A ground-state bootstrap for a spin-½ chain with XXX, XZX and ZZ terms

Each site n ∈ ℤ has a spin ½, with Pauli matrices Xₙ, Yₙ, Zₙ, and

H = Σₙ [−XₙXₙ₊₁Xₙ₊₂ + 1.5 XₙZₙ₊₁Xₙ₊₂ + 2 ZₙZₙ₊₁].

Without a trial state, bound ⟨XₙXₙ₊₁Xₙ₊₂⟩ and the energy per site, e, in every translation-invariant ground state.

Bounds are rounded outwards (lower ones down, upper ones up). Widths and percentages come from the printed bounds.

A ground state is stationary and no local operator A can lower its energy, so ⟨[H, A]⟩ = 0 and ⟨A†[H, A]⟩ ≥ 0. Here

[H, Xₙ] = 2i(2Zₙ₋₁Yₙ + 2YₙZₙ₊₁ + 1.5Xₙ₋₁YₙXₙ₊₁),
[H, Yₙ] = 2i(−2Zₙ₋₁Xₙ − 2XₙZₙ₊₁ − Xₙ₋₂Xₙ₋₁Zₙ + 1.5Xₙ₋₂Zₙ₋₁Zₙ − 1.5Xₙ₋₁XₙXₙ₊₁ − Xₙ₋₁ZₙXₙ₊₁ − ZₙXₙ₊₁Xₙ₊₂ + 1.5ZₙZₙ₊₁Xₙ₊₂),
[H, Zₙ] = 2i(Xₙ₋₂Xₙ₋₁Yₙ − 1.5Xₙ₋₂Zₙ₋₁Yₙ + Xₙ₋₁YₙXₙ₊₁ + YₙXₙ₊₁Xₙ₊₂ − 1.5YₙZₙ₊₁Xₙ₊₂).

A semidefinite program over locally translation-invariant density matrices on four spins gives only ⟨XₙXₙ₊₁Xₙ₊₂⟩ ≥ −1. Each line adds one equation, or the real part of one inequality, rescaled and with its strings translated to the origin. It was picked for its gain and brevity, from up to 12 violated ones tried at that step. Its value at the previous optimum and the program's new bound follow.
- A = Y₁ + 2iX₁Z₂: ⟨40Z₁Z₂ + 16Z₁Z₃ − 30X₁X₂X₃ + 8X₁Y₂Y₃ + 21X₁Z₂X₃ + 8Y₁Y₂X₃⟩ ≤ −16 (was 30.00), and now ⟨XₙXₙ₊₁Xₙ₊₂⟩ ≥ −0.611.
- A = Z₁ − Z₂: ⟨3X₁X₂X₃ + X₁Y₂Y₃ − 3X₁Z₂X₃ + Y₁Y₂X₃⟩ ≥ 0 (was −1.81), and now ⟨XₙXₙ₊₁Xₙ₊₂⟩ ≥ −0.518.
- A = Y₁: ⟨4X₁Z₂ + 4Z₁X₂ + 3X₁X₂X₃ + 2X₁X₂Z₃ + 2X₁Z₂X₃ − 3X₁Z₂Z₃ + 2Z₁X₂X₃ − 3Z₁Z₂X₃⟩ = 0 (was −4.47), and now ⟨XₙXₙ₊₁Xₙ₊₂⟩ ≥ −0.415.
- A = X₁Y₂X₃: ⟨3X₁ + 2Z₁ + 2X₁Z₂X₄ + 2X₁Z₃X₄ − 4X₁Y₂Y₃Z₄ − 4Z₁Y₂Y₃X₄⟩ = 0 (was −1.00), and now ⟨XₙXₙ₊₁Xₙ₊₂⟩ ≥ −0.410.

Starting afresh from ⟨XₙXₙ₊₁Xₙ₊₂⟩ ≤ 1:
- A = 2X₁ − iY₁Z₂: ⟨40Z₁Z₂ + 16Z₁Z₃ − 4X₁X₂X₃ + 21X₁Z₂X₃⟩ ≤ −16 (was −4.00), and now ⟨XₙXₙ₊₁Xₙ₊₂⟩ ≤ 0.950.
- A = Y₁: ⟨4X₁Z₂ + 4Z₁X₂ + 3X₁X₂X₃ + 2X₁X₂Z₃ + 2X₁Z₂X₃ − 3X₁Z₂Z₃ + 2Z₁X₂X₃ − 3Z₁Z₂X₃⟩ = 0 (was 2.55), and now ⟨XₙXₙ₊₁Xₙ₊₂⟩ ≤ 0.894.
- A = 2X₁ + X₂ − iY₁Z₂: ⟨4X₁X₂ − 8Y₁Y₂ + 24Z₁Z₂ + 8Z₁Z₃ − 2X₁X₂X₃ + 12X₁Z₂X₃ − 3Z₁X₂X₃⟩ ≤ −8 (was −7.68), and now ⟨XₙXₙ₊₁Xₙ₊₂⟩ ≤ 0.892.
- A = Y₁Z₂: ⟨4X₁ − 3Z₁X₃ + 4Z₁X₂Z₃ + 2X₁X₂Z₃Z₄ − 3X₁Z₂Z₃Z₄ − 2Y₁Y₂X₃X₄ + 3Y₁Y₂Z₃X₄⟩ = 0 (was −0.94), and now ⟨XₙXₙ₊₁Xₙ₊₂⟩ ≤ 0.890.

Starting afresh from e ≤ 2.588:
- A = X₁ − 2iY₁Z₂: ⟨40Z₁Z₂ + 16Z₁Z₃ − 16X₁X₂X₃ + 39X₁Z₂X₃⟩ ≤ −16 (was 71.71), and now e ≤ 0.107.
- A = X₁Y₂ − Y₁X₂: ⟨4Z₁Z₂ − 4Z₁Z₃ − 3X₁X₂X₃ − X₁Y₂Y₃ + 3X₁Z₂X₃ − Y₁Y₂X₃⟩ ≤ 0 (was 4.14), and now e ≤ −0.224.
- A = Y₁ + 2iX₁Z₂: ⟨40Z₁Z₂ + 16Z₁Z₃ − 30X₁X₂X₃ + 8X₁Y₂Y₃ + 21X₁Z₂X₃ + 8Y₁Y₂X₃⟩ ≤ −16 (was 8.83), and now e ≤ −0.458.

The state may be averaged over complex conjugation and over the Pauli strings that commute with H, which settles many equations. With the remaining ones that fit the window (for single strings A within it), and the inequalities of all A on k adjacent spins, the bounds are as follows. Widths are those of e, relative to the estimate |e| ≈ 2.29153 from the trial state below.

spins | k | equations | ⟨XₙXₙ₊₁Xₙ₊₂⟩ | e | width / |e| | time
3 | 1 | 1 | −0.697 to 1 | −3.174 to 0.162 | 146% | 0.06 s
4 | 2 | 6 | −0.328 to 0.829 | −2.596 to −0.666 | 84% | 0.1 s
5 | 3 | 28 | −0.096 to 0.690 | −2.3948 to −1.293 | 48% | 2 s
6 | 3 | 120 | −0.069 to 0.594 | −2.3948 to −1.311 | 47% | 24 s

A matrix-product state of bond dimension 32 has ⟨XₙXₙ₊₁Xₙ₊₂⟩ = 0.3027 and proves e ≤ −2.29153. On five spins:

conditions | ⟨XₙXₙ₊₁Xₙ₊₂⟩
equations only | −0.872 to 0.849
equations, k = 1 | −0.417 to 0.849
equations, k = 2 | −0.272 to 0.773
equations, k = 3 | −0.096 to 0.690
e ≤ −2.29153 only | 0.097 to 0.677
equations, k = 3, e ≤ −2.29153 | 0.130 to 0.615

The interval from commutators, of width 0.786, is 1.4 times wider than the one from the trial energy, of width 0.580. On five spins positivity alone gives e ≥ −2.3963, and commutators raise that to −2.3948, closing about 1% of its gap to −2.29153. Without a trial state, the best bounds are −0.069 ≤ ⟨XₙXₙ₊₁Xₙ₊₂⟩ ≤ 0.594 and −2.3948 ≤ e ≤ −1.311. They come from the first table's row for six spins. The programs' certificates are not printed.